A four-state model of the π population of C2 in pyrylium, bounded by hand

Pyrylium, C₅H₅O⁺, is the planar ring O–CH–CH–CH–CH–CH, numbered 1 to 6 in that order. The ring atoms lie on a circle in the yz plane, with z pointing from its centre to O1 and numbers increasing from +z towards +y, and outside bonds are radial. Its bonds, and their symmetric copies, are O1–C2 = 1.32, C2–C3 = 1.38, C3–C4 = 1.40 and C–H = 1.09 Å. Take the Coulomb Hamiltonian Ĥ of 6 π electrons (36 more are frozen) in 6 orbitals: π₁² π₂² π₃² of Hartree–Fock (RHF) in cc-pVDZ, and the 3 virtual π combinations closest to the STO-3G space. A is the π population of C2, the number of electrons in its atomic orbital, averaged over its C₂v images. Atomic orbitals are the valence STO-3G functions, projected on the active orbitals and Löwdin-orthogonalized.

Keep only the RHF determinant Φ and the normalized parts π₃² → π₅² of ĤΦ, π₃ → π₅ of AΦ and π₂² → π₄² of ĤΦ. In that order, rounding defines a finite model. With rows separated by semicolons, the energy above Φ's, in 0.01 Eh, is
H = [0, 8, 0, 7; 8, 67, −1, 0; 0, −1, 41, 0; 7, 0, 0, 69],
and A = 0.8194 + 0.01B, with
B = [0, 0, 35, 0; 0, −3, 35, 0; 35, 35, −2, 0; 0, 0, 0, 43].
Enclose ⟨B⟩ in the lowest eigenvector ψ of H, whose eigenvalue is E₀. Bounds are rounded outwards.

The bounds on s² and 2sΔ, and the second proof's energy U, are rounded up before they are used. Widths and the percentage come from the printed numbers.

Without its first row and column, H has Gershgorin discs that start at 67 − 1 = 66, 41 − 1 = 40 and 69. By interlacing, its second eigenvalue is at least β = 40. The discs of B give −72 ≤ B ≤ 68. A trial vector with mean energy U and variance σ² is within an angle of ψ whose sine s obeys s² ≤ σ²/(σ² + (β − U)²). If B has mean b and variance Δ² in it, splitting ψ along and across it gives b − 2sΔ − s²(b + 72) ≤ ⟨B⟩ ≤ b + 2sΔ + s²(68 − b).

Φ itself has U = b = 0, σ² = 8² + 7² = 113 and Δ² = 35² = 1225. So s² ≤ 113/(113 + 40²) ≈ 0.0660, 2sΔ ≤ 18.0, and ⟨B⟩ lies in [−23, 23].

First-order perturbation theory gives (1, −8/67, 0/41, −7/69), and 20 times that rounds to v = (20, −2, 0, −2). Then v·v = 408, Hv = (−30, 26, 2, 2) and Bv = (0, 6, 630, −86), so U = −656/408 ≈ −1.60784, σ² = 1584/408 − U² ≈ 1.2972, b = 160/408 ≈ 0.392 and Δ² = 404332/408 − b² ≈ 990.9. So s² ≤ 1.2972/(1.2972 + 41.608²) ≈ 0.000749, 2sΔ ≤ 1.73, and ⟨B⟩ lies in [−1.4, 2.2].

Correcting each entry but the first by its residual over H_ii − U gives (20, −2 − 22.8/68.6, −2/42.6, −2 + 1.2/70.6), and 5 times that rounds to v = (100, −12, 0, −10). Then v·v = 10244, Hv = (−166, −4, 12, 10) and Bv = (0, 36, 3080, −430), so U = −16652/10244 ≈ −1.6255369, σ² = 27816/10244 − U² ≈ 0.072975, b = 3868/10244 ≈ 0.378 and Δ² = 9672596/10244 − b² ≈ 944.1. So s² ≤ 0.072975/(0.072975 + 41.626²) ≈ 4.22×10⁻⁵, 2sΔ ≤ 0.400, and ⟨B⟩ lies in [−0.03, 0.79].

A second proof needs no gap. If H + λB − L is positive, its mean in ψ gives λ⟨B⟩ ≥ L − E₀ ≥ L − U, with U = −1.6255 from the last v. Each L is just under the lowest eigenvalue of H + λB, found numerically, at the best of 12 round λ of each sign. For λ = 0.01 and L = −1.6269 that matrix is [1.6269, 8, 0.35, 7; 8, 68.5969, −0.65, 0; 0.35, −0.65, 42.6069, 0; 7, 0, 0, 71.0569]. Eliminating from the last row up, exactly but shown rounded, leaves [0.93731, 8, 0.35; 8, 68.5969, −0.65; 0.35, −0.65, 42.6069], then [0.93444, 8.00534; 8.00534, 68.58698], and finally 0.93444 − 8.00534²/68.58698 ≈ 7×10⁻⁵. All pivots are positive, so ⟨B⟩ ≥ (−1.6269 + 1.6255)/0.01 = −0.14.

For λ = −0.01 and L = −1.6311 that matrix is [1.6311, 8, −0.35, 7; 8, 68.6611, −1.35, 0; −0.35, −1.35, 42.6511, 0; 7, 0, 0, 70.2011]. Eliminating from the last row up, exactly but shown rounded, leaves [0.93311, 8, −0.35; 8, 68.6611, −1.35; −0.35, −1.35, 42.6511], then [0.93023, 7.98892; 7.98892, 68.61837], and finally 0.93023 − 7.98892²/68.61837 ≈ 0.0001. All pivots are positive, so ⟨B⟩ ≤ (−1.6311 + 1.6255)/(−0.01) = 0.56.

The second proof's interval is 1.2 times narrower than the first proof's best. Together they put ⟨B⟩ in [−0.03, 0.56], and this model's ⟨A⟩ in [0.8191, 0.825]. Diagonalization (uncertified) gives E₀ = −1.6267, a second eigenvalue of 41.0 against β = 40, and ⟨B⟩ = 0.208, of whose size the width is 284%. With all ¹A₁ states of these orbitals, ⟨A⟩ would be 0.860; the bounds cover neither the truncation nor the rounding.